Two-electron density-matrix bounds for FBN⁻ with N–B–F at 120°, (8e, 8o)

The model geometry is linear, with these bond lengths in Å: B–N 1.27; B–F 1.36. From there the angle N–B–F is set to 120°. H is the Coulomb Hamiltonian of 8 electrons in the 8 natural orbitals of a ¹A′ CASSCF/STO-3G solution, with 7 inner orbitals (6 a′, 1 a″) kept full. This finite model is defined by its integrals in double precision, and its lower bounds say nothing about the continuum.

Orbitals (Cs labels; main atomic weights):
1 (a′): σ(B–N, B–F); N 2p 42%, B 2s 24%, F 2p 22%
2 (a′): σ(B–N, B–F); F 2p 51%, B 2p 28%
3 (a″): π(B–N); N 2p 62%, B 2p 36%
4 (a′): in-plane π(B–N); N 2p 48%, B 2p 34%
5 (a′): in-plane π*(B–N); N 2p 47%, B 2p 31%
6 (a″): π*(B–N); B 2p 60%, N 2p 38%
7 (a′): σ*(B–N, B–F); B 2s 40%, B 2p 25%, N 2p 13%
8 (a′): σ*(B–N, B–F); B 2p 63%, N 2s 10%

The determinant Φ with occupations |22220000⟩ lies at −175.9122 hartree. E is H's lowest singlet eigenvalue, in millihartree (mEh) from there, and −E will be called the correlation energy. How closely does each positivity condition bound E, and what does it forbid?

Energy bounds are rounded outwards (lower ones down, upper ones up). The gaps and percentages that follow come from the printed numbers, and are rounded down where marked ≥.

⟨H⟩ is linear in the one- and two-electron density matrices (the moments), so its minimum under conditions that every state obeys is a lower bound, here certified in interval arithmetic. The minimizing moments are called the optimum. With annihilators a, occupations n = a†a and their total N, ⟨B†B⟩ ≥ 0 for any linear combination B of monomials aa (D), a†a† (Q) or a†a (G). For aaa (T1) or a†aa (T2), the three-electron terms cancel in ⟨B†B + BB†⟩ ≥ 0. The moments are spin-invariant, and obey the sum rules ⟨X(N − 8)⟩ = ⟨XS_z⟩ = 0 for X = 1 or a†a. So the 8 electrons form 10 singlet and 18 triplet pairs, as do the 8 holes. The 616 distinct moments fill blocks of these sizes.
operators | A′ | A″
D, Q, spin 0 | 24 | 12
D, Q, spin 1 | 16 | 12
G, spin 0 | 40 | 24
G, spin 1 | 40 | 24
T1, spin 1/2 | 94 | 74
T1, spin 3/2 | 26 | 30
T2, spin 1/2 | 288 | 224
T2, spin 3/2 | 120 | 104

H couples Φ by V = 182 mEh to a function with occupations |22202000⟩ that lies Δ = 484 above it, so those two alone reach about Δ/2 − √(V² + Δ²/4) = −61. Full CI (924 ¹A′ functions) gives a state Ψ with the leading weights |22220000⟩ 0.864, |22202000⟩ 0.056, |22111100⟩ 0.028, |22020200⟩ 0.018, |12120110⟩ 0.0035, |22002200⟩ 0.0034 and occupations 1.985, 1.977, 1.914, 1.838, 0.166, 0.085, 0.020, 0.015. Ψ proves E ≤ −166.694 and is numerically exact, so a lower bound's gap to that is its own slack. Among cheaper upper bounds, CISD (87 functions) gives −149.8, CISDT (299 functions) gives −152.6 and CISDTQ (625 functions) gives −166.01.

In the ladder, Pauli caps each spin orbital at one electron. An eigenvalue is the least value of a condition's mean square over B with coefficients of norm 1, and the last column has those below −10⁻⁵ of the next two conditions, at each optimum.
conditions | E ≥ | gap | gap over −E | seconds | eigenvalues
D | −5648 | 5481.306 | 3288% | 0.5 | Q −3.0, G −12
D+Pauli | −3759 | 3592.306 | 2155% | 0.4 | Q −1.0, G −6.0
DQ | −889 | 722.306 | 433% | 0.5 | G −1.4, T1 −0.39
DG | −191.9 | 25.206 | 15% | 0.6 | Q −0.065, T1 −0.063
DQG | −185.59 | 18.896 | 11% | 0.7 | T1 −0.013, T2 −0.017
DQG+T1 | −174.50 | 7.806 | 4.7% | 1.3 | T2 −0.0053
DQG+T2 | −168.108 | 1.414 | 0.85% | 7.8 | –
DQG+T1+T2 | −168.108 | 1.414 | 0.85% | 9.2 | –

D alone lets orbital 2 [σ(B–N, B–F)] hold 3.85 electrons, and Pauli closes 34% of the D gap.

The D+Pauli optimum violates Q, for example on orbitals 1 [σ(B–N, B–F)] and 5 [in-plane π*(B–N)]. For B = a†₁↑a†₅↑, B†B = (1−n₁↑)(1−n₅↑) = 1 − n₁↑ − n₅↑ + n₁↑n₅↑ has the mean 0.006 in Ψ, but −0.739 in that optimum. In all, Q closes 80% of the D+Pauli gap. Imposing this inequality alone gives E ≥ −3707, or 1.8% of the gain from Q. All of Q on these 2 orbitals gives E ≥ −3662, or 3.4% of that gain.

The DQ optimum violates G, for example on orbitals 1, 2 [σ(B–N, B–F)]. Take B₁ = a†₂↓a₁↓ and B₂ = a†₁↑a₂↑.
rounded mean of | Ψ | DQ
B₁†B₁ = n₁↓(1−n₂↓) = n₁↓ − n₁↓n₂↓ | 0.011 | 0.040
B₂†B₂ = (1−n₁↑)n₂↑ = n₂↑ − n₁↑n₂↑ | 0.008 | −0.006
B₁†B₂ = a†₁↓a₂↓a†₁↑a₂↑ = a†₁↑a†₁↓a₂↓a₂↑ | 0.002 | −0.116
The last column's −0.006 for B₂ is already impossible, and the cross term makes it worse. For B = B₁ + B₂, ⟨B†B⟩ = 0.040 − 0.006 − 2×0.116 = −0.198, against 0.023 in Ψ. In all, G closes 97% of the DQ gap. Imposing this 2×2 block alone gains next to nothing. All of G on these 2 orbitals gives E ≥ −886, or 0.4% of the gain from G.

The DG optimum violates Q, for example on orbitals 3 [π(B–N)], 4 [in-plane π(B–N)] and 5 [in-plane π*(B–N)]. Take B₁ = a†₅↑a†₅↓, B₂ = a†₄↑a†₄↓ and B₃ = a†₃↑a†₃↓.
rounded mean of | Ψ | DG
B₁†B₁ = (1−n₅↑)(1−n₅↓) = 1 − n₅↑ − n₅↓ + n₅↑n₅↓ | 0.897 | 0.879
B₂†B₂ = (1−n₄↑)(1−n₄↓) = 1 − n₄↑ − n₄↓ + n₄↑n₄↓ | 0.063 | 0.066
B₃†B₃ = (1−n₃↑)(1−n₃↓) = 1 − n₃↑ − n₃↓ + n₃↑n₃↓ | 0.024 | 0.019
B₁†B₂ = a₅↓a₅↑a†₄↑a†₄↓ = a†₄↑a†₄↓a₅↓a₅↑ | −0.233 | −0.256
B₁†B₃ = a₅↓a₅↑a†₃↑a†₃↓ = a†₃↑a†₃↓a₅↓a₅↑ | −0.032 | −0.064
B₂†B₃ = a₄↓a₄↑a†₃↑a†₃↓ = a†₃↑a†₃↓a₄↓a₄↑ | 0.011 | −0.012
For B = B₁ + 3B₂ + 2B₃, the last column gives ⟨B†B⟩ = 0.879 + 9×0.066 + 4×0.019 − 6×0.256 − 4×0.064 − 12×0.012 = −0.387, against 0.166 in Ψ. In all, Q closes 25% of the DG gap. Imposing this 3×3 block alone gives E ≥ −191.5, or 6.3% of the gain from Q. All of Q on these 3 orbitals gives E ≥ −191.5, or 6.3% of that gain.

The DQG optimum violates T1, for example on orbitals 3 [π(B–N)], 4 [in-plane π(B–N)], 5 [in-plane π*(B–N)] and 6 [π*(B–N)]. Take B₁ = a₅↑a₄↓a₃↑ and B₂ = a₆↑a₃↓a₃↑ (braces are anticommutators).
rounded mean of | Ψ | DQG
{B₁†, B₁} = n₃↑n₄↓n₅↑ + (1−n₃↑)(1−n₄↓)(1−n₅↑) = 1 − n₃↑ − n₄↓ − n₅↑ + n₃↑n₄↓ + n₃↑n₅↑ + n₄↓n₅↑ | 0.0236 | 0.0252
{B₂†, B₂} = n₃↑n₃↓n₆↑ + (1−n₃↑)(1−n₃↓)(1−n₆↑) | 0.0024 | −0.0006
{B₁†, B₂} = [n₃↑ + (1−n₃↑)]a†₄↓a†₅↑a₆↑a₃↓ = a†₄↓a†₅↑a₆↑a₃↓ | −0.0057 | −0.0088
The last column's −0.0006 for B₂ is already impossible, and the cross term makes it worse. For B = B₁ + 2B₂, ⟨B†B + BB†⟩ = 0.0252 − 4×0.0006 − 4×0.0088 = −0.0124, against 0.0104 in Ψ. In all, T1 closes 59% of the DQG gap. Imposing this 2×2 block alone gives E ≥ −185.48, or 1.0% of the gain from T1. All of T1 on these 4 orbitals gives E ≥ −184.99, or 5.4% of that gain.

The DQG optimum violates T2, for example on orbitals 3 [π(B–N)], 4 [in-plane π(B–N)], 5 [in-plane π*(B–N)] and 6 [π*(B–N)]. Take B₁ = a†₆↓a₆↑a₄↑ and B₂ = a†₅↓a₆↑a₃↑.
rounded mean of | Ψ | DQG
{B₁†, B₁} = n₄↑n₆↑(1−n₆↓) + (1−n₄↑)(1−n₆↑)n₆↓ = n₆↓ + n₄↑n₆↑ − n₄↑n₆↓ − n₆↑n₆↓ | 0.0229 | 0.0249
{B₂†, B₂} = n₃↑(1−n₅↓)n₆↑ + (1−n₃↑)n₅↓(1−n₆↑) | 0.0028 | −0.0006
{B₁†, B₂} = −[n₆↑ + (1−n₆↑)]a†₄↑a†₅↓a₆↓a₃↑ = −a†₄↑a†₅↓a₆↓a₃↑ | 0.0057 | 0.0088
The last column's −0.0006 for B₂ is already impossible, and the cross term makes it worse. For B = B₁ − 2B₂, ⟨B†B + BB†⟩ = 0.0249 − 4×0.0006 − 4×0.0088 = −0.0127, against 0.0113 in Ψ. In all, T2 closes 93% of the DQG gap. Imposing this 2×2 block alone gives E ≥ −185.53, or 0.3% of the gain from T2. All of T2 on these 4 orbitals gives E ≥ −184.91, or 3.9% of that gain.

The DQG+T1 optimum violates T2, for example on orbitals 1, 2 [σ(B–N, B–F)], 3 [π(B–N)], 4 [in-plane π(B–N)] and 6 [π*(B–N)]. Take B₁ = a†₆↓a₆↑a₃↑, B₂ = a†₄↓a₄↑a₃↑, B₃ = a†₂↓a₃↑a₂↑ and B₄ = a†₁↓a₃↑a₁↑.
rounded mean of | Ψ | DQG+T1
{B₁†, B₁} = n₃↑n₆↑(1−n₆↓) + (1−n₃↑)(1−n₆↑)n₆↓ = n₆↓ + n₃↑n₆↑ − n₃↑n₆↓ − n₆↑n₆↓ | 0.009059 | 0.009935
{B₂†, B₂} = n₃↑n₄↑(1−n₄↓) + (1−n₃↑)(1−n₄↑)n₄↓ | 0.006124 | 0.005335
{B₃†, B₃} = n₂↑(1−n₂↓)n₃↑ + (1−n₂↑)n₂↓(1−n₃↑) | 0.004466 | 0.004159
{B₄†, B₄} = n₁↑(1−n₁↓)n₃↑ + (1−n₁↑)n₁↓(1−n₃↑) | 0.004106 | 0.003595
{B₁†, B₂} = [n₃↑ + (1−n₃↑)]a†₄↓a†₆↑a₆↓a₄↑ = a†₄↓a†₆↑a₆↓a₄↑ | 0.004124 | 0.005517
{B₁†, B₃} = −[n₃↑ + (1−n₃↑)]a†₂↓a†₆↑a₆↓a₂↑ = −a†₂↓a†₆↑a₆↓a₂↑ | −0.000211 | −0.000322
{B₁†, B₄} = −[n₃↑ + (1−n₃↑)]a†₁↓a†₆↑a₆↓a₁↑ = −a†₁↓a†₆↑a₆↓a₁↑ | −0.000608 | −0.000954
{B₂†, B₃} = −[n₃↑ + (1−n₃↑)]a†₂↓a†₄↑a₄↓a₂↑ = −a†₂↓a†₄↑a₄↓a₂↑ | 0.000921 | 0.001231
{B₂†, B₄} = −[n₃↑ + (1−n₃↑)]a†₁↓a†₄↑a₄↓a₁↑ = −a†₁↓a†₄↑a₄↓a₁↑ | 0.001152 | 0.001400
{B₃†, B₄} = [n₃↑ + (1−n₃↑)]a†₁↓a†₂↑a₂↓a₁↑ = a†₁↓a†₂↑a₂↓a₁↑ | −0.001632 | −0.001308
For B = 5B₁ − 8B₂ + 5B₃ + 6B₄, the last column gives ⟨B†B + BB†⟩ = 25×0.009935 + 64×0.005335 + 25×0.004159 + 36×0.003595 − 80×0.005517 − 50×0.000322 − 60×0.000954 − 80×0.001231 − 96×0.001400 − 60×0.001308 = −0.002850, against 0.218735 in Ψ. In all, T2 closes 82% of the DQG+T1 gap. Imposing this 4×4 block alone gains next to nothing. All of T2 on these 5 orbitals gives E ≥ −174.48, or 0.3% of the gain from T2.

The optima's moments, here and above, are uncertified. In this selection, n with no arrow counts both spins, and S is an orbital's spin.
rounded mean of | Ψ | DQG+T1+T2 | DQG+T1 | DQG | DQ
n₁ | 1.985 | 1.984 | 1.982 | 1.979 | 1.711
n₂ | 1.977 | 1.976 | 1.974 | 1.972 | 1.619
n₃ | 1.914 | 1.910 | 1.904 | 1.897 | 1.542
n₄ | 1.838 | 1.837 | 1.829 | 1.813 | 1.484
n₅ | 0.166 | 0.168 | 0.181 | 0.196 | 0.650
n₆ | 0.085 | 0.089 | 0.092 | 0.099 | 0.446
n₇ | 0.020 | 0.020 | 0.022 | 0.023 | 0.307
n₈ | 0.015 | 0.016 | 0.017 | 0.021 | 0.242
a†₅↑a†₅↓a₄↓a₄↑ | −0.233 | −0.233 | −0.239 | −0.255 | −0.327
a†₆↑a†₆↓a₃↓a₃↑ | −0.142 | −0.145 | −0.147 | −0.152 | −0.449
a†₈↑a†₈↓a₂↓a₂↑ | −0.042 | −0.043 | −0.044 | −0.054 | −0.166
S₅·S₆ | −0.018 | −0.019 | −0.021 | −0.024 | 0.019
S₃·S₆ | −0.015 | −0.014 | −0.016 | −0.015 | −0.024

So −168.108 ≤ E ≤ −166.694. CISD provably holds at least 149.8/185.59 ≥ 80.7% of the correlation energy by DQG, and 149.8/168.108 ≥ 89.1% by DQG+T1+T2.